Temple's inequality by Wick ordering in two dimensions

(a) A particle in two dimensions has H = −∇² + V with V = x⁴/2 − x²y²/2 + y⁴/5 + y² (ħ²/2m = 1). E₀ is its lowest energy. Enclose E₀ from the mean and variance of H in a Gaussian.
(b) As in (a), with V = x⁴/2 − x²y²/2 + y⁴/5 + x² + y².
(c) As in (a), with V = x⁴/2 − x²y²/2 + y⁴/5 + 4x² + y².

Bounds are rounded outwards (lower ones down, upper ones up), and energy variances are rounded up. Gaps and percentages come from the rounded numbers as printed.

(a) The ground state is unchanged by every reversal of coordinates that keeps V; let E₁ be the next such level. With V₀ = x² + y²,
  V − V₀ = (1/2)(x² − y²/2 − 1)² + (3/40)(y² − 10/3)² − 4/3
V₀'s first such excited state is the one that grows as x² times its Gaussian, at 1 + 1 + 2 + 2 = 6, so E₁ ≥ 6 − 4/3 = 14/3 = ρ. If E₁ ≥ ρ, then (H − E₀)(H − ρ) ≥ 0, so a state of mean energy η < ρ and variance σ² gives Temple's bounds η − σ²/(ρ − η) ≤ E₀ ≤ η.

If a Gaussian φ² gives x the variance α, the Wick powers :x²: = x² − α, :x³: = x³ − 3αx and :x⁴: = x⁴ − 6αx² + 3α² are orthogonal, with ⟨(:xⁿ:)²⟩ = n!αⁿ. Mixed powers are their products. In them, the constant term of Hφ/φ is η and the rest gives σ².

Take φ = e^(−x²/2 − y²/2), with variances (1/2, 1/2). Then
  Hφ/φ = x⁴/2 − x²y²/2 + y⁴/5 − x² + 2
    = (1/2):x⁴: − (1/2):x²y²: + (1/5):y⁴: + (1/4):x²: + (7/20):y²: + 19/10
  σ² = (1/2)²(3/2) + (1/2)²(1/4) + (1/5)²(3/2) + (1/4)²(1/2) + (7/20)²(1/2) ≤ 0.59
with 64% of that from :x⁴:. So η = 19/10 and E₀ ≥ 19/10 − 0.59/(14/3 − 19/10) = 140/83 > 1.686.

Take φ = e^(−5x²/8 − 5y²/8), with variances (2/5, 2/5). Then
  Hφ/φ = x⁴/2 − x²y²/2 + y⁴/5 − 25x²/16 − 9y²/16 + 5/2
    = (1/2):x⁴: − (1/2):x²y²: + (1/5):y⁴: − (9/16):x²: − (113/400):y²: + 953/500
  σ² = (1/2)²(384/625) + (1/2)²(64/625) + (1/5)²(384/625) + (9/16)²(8/25) + (113/400)²(8/25) ≤ 0.331
with 46% of that from :x⁴:. So η = 953/500 and E₀ ≥ 953/500 − 0.331/(14/3 − 953/500) > 1.786.

So 1.786 ≤ E₀ ≤ 1.900, a gap of 6.1% of the zero-point energy. Numerically (uncertified) E₀ ≈ 1.8545. On the same scale the lower bounds 1.686 and 1.786 miss it by 9.1% and 3.7%, and the upper bounds 1.900 and 1.906 by 2.5% and 2.8%.

(b) With V₀ = x² + y²,
  V − V₀ = (1/2)(x² − y²/2)² + 3y⁴/40
V₀'s first such excited state is the one that grows as x² times its Gaussian, at 1 + 1 + 2 + 2 = 6, so E₁ ≥ 6 = ρ.

Take φ = e^(−3x²/4 − y²/2), with variances (1/3, 1/2). Then
  Hφ/φ = x⁴/2 − x²y²/2 + y⁴/5 − 5x²/4 + 5/2
    = (1/2):x⁴: − (1/2):x²y²: + (1/5):y⁴: − (1/2):x²: + (13/30):y²: + 139/60
  σ² = (1/2)²(8/27) + (1/2)²(1/9) + (1/5)²(3/2) + (1/2)²(2/9) + (13/30)²(1/2) ≤ 0.312
with 30% of that from :y²:. So η = 139/60 and E₀ ≥ 139/60 − 0.312/(6 − 139/60) = 11383/5100 > 2.231.

Take φ = e^(−3x²/4 − 5y²/8), with variances (1/3, 2/5). Then
  Hφ/φ = x⁴/2 − x²y²/2 + y⁴/5 − 5x²/4 − 9y²/16 + 11/4
    = (1/2):x⁴: − (1/2):x²y²: + (1/5):y⁴: − (9/20):x²: − (299/1200):y²: + 6913/3000
  σ² = (1/2)²(8/27) + (1/2)²(16/225) + (1/5)²(384/625) + (9/20)²(2/9) + (299/1200)²(8/25) ≤ 0.182
with 41% of that from :x⁴:. So η = 6913/3000 and E₀ ≥ 6913/3000 − 0.182/(6 − 6913/3000) > 2.255.

So 2.255 ≤ E₀ ≤ 2.305, a gap of 2.2% of the zero-point energy. Numerically (uncertified) E₀ ≈ 2.2808. On the same scale the lower bounds 2.231 and 2.255 miss it by 2.2% and 1.1%, and the upper bounds 2.317 and 2.305 by 1.6% and 1.1%.

(c) With V₀ = 25x²/9 + 16y²/9,
  V − V₀ = (1/2)(x² − y²/2 + 11/9)² + (3/40)(y² − 10/9)² − 68/81
V₀'s first such excited state is the one that grows as y² times its Gaussian, at 5/3 + 4/3 + 8/3 + 8/3 = 25/3, so E₁ ≥ 25/3 − 68/81 > 37/5 = ρ.

Take φ = e^(−x² − y²/2), with variances (1/4, 1/2). Then
  Hφ/φ = x⁴/2 − x²y²/2 + y⁴/5 + 3
    = (1/2):x⁴: − (1/2):x²y²: + (1/5):y⁴: + (1/2):x²: + (19/40):y²: + 509/160
  σ² = (1/2)²(3/32) + (1/2)²(1/16) + (1/5)²(3/2) + (1/2)²(1/8) + (19/40)²(1/2) ≤ 0.244
with 46% of that from :y²:. So η = 509/160 and E₀ ≥ 509/160 − 0.244/(37/5 − 509/160) > 3.1234.

Take φ = e^(−11x²/10 − 3y²/5), with variances (5/22, 5/12). Then
  Hφ/φ = x⁴/2 − x²y²/2 + y⁴/5 − 21x²/25 − 11y²/25 + 17/5
    = (1/2):x⁴: − (1/2):x²y²: + (1/5):y⁴: − (2419/6600):x²: − (59/1100):y²: + 11471/3630
  σ² = (1/2)²(1875/29282) + (1/2)²(625/17424) + (1/5)²(625/864) + (2419/6600)²(25/242) + (59/1100)²(25/72) ≤ 0.0688
with 42% of that from :y⁴:. So η = 11471/3630 and E₀ ≥ 11471/3630 − 0.0688/(37/5 − 11471/3630) > 3.1438.

So 3.1438 ≤ E₀ ≤ 3.1601, a gap of 0.52% of the zero-point energy. Numerically (uncertified) E₀ ≈ 3.15390. On the same scale the lower bounds 3.1234 and 3.1438 miss it by 0.97% and 0.32%, and the upper bounds 3.1813 and 3.1601 by 0.87% and 0.20%.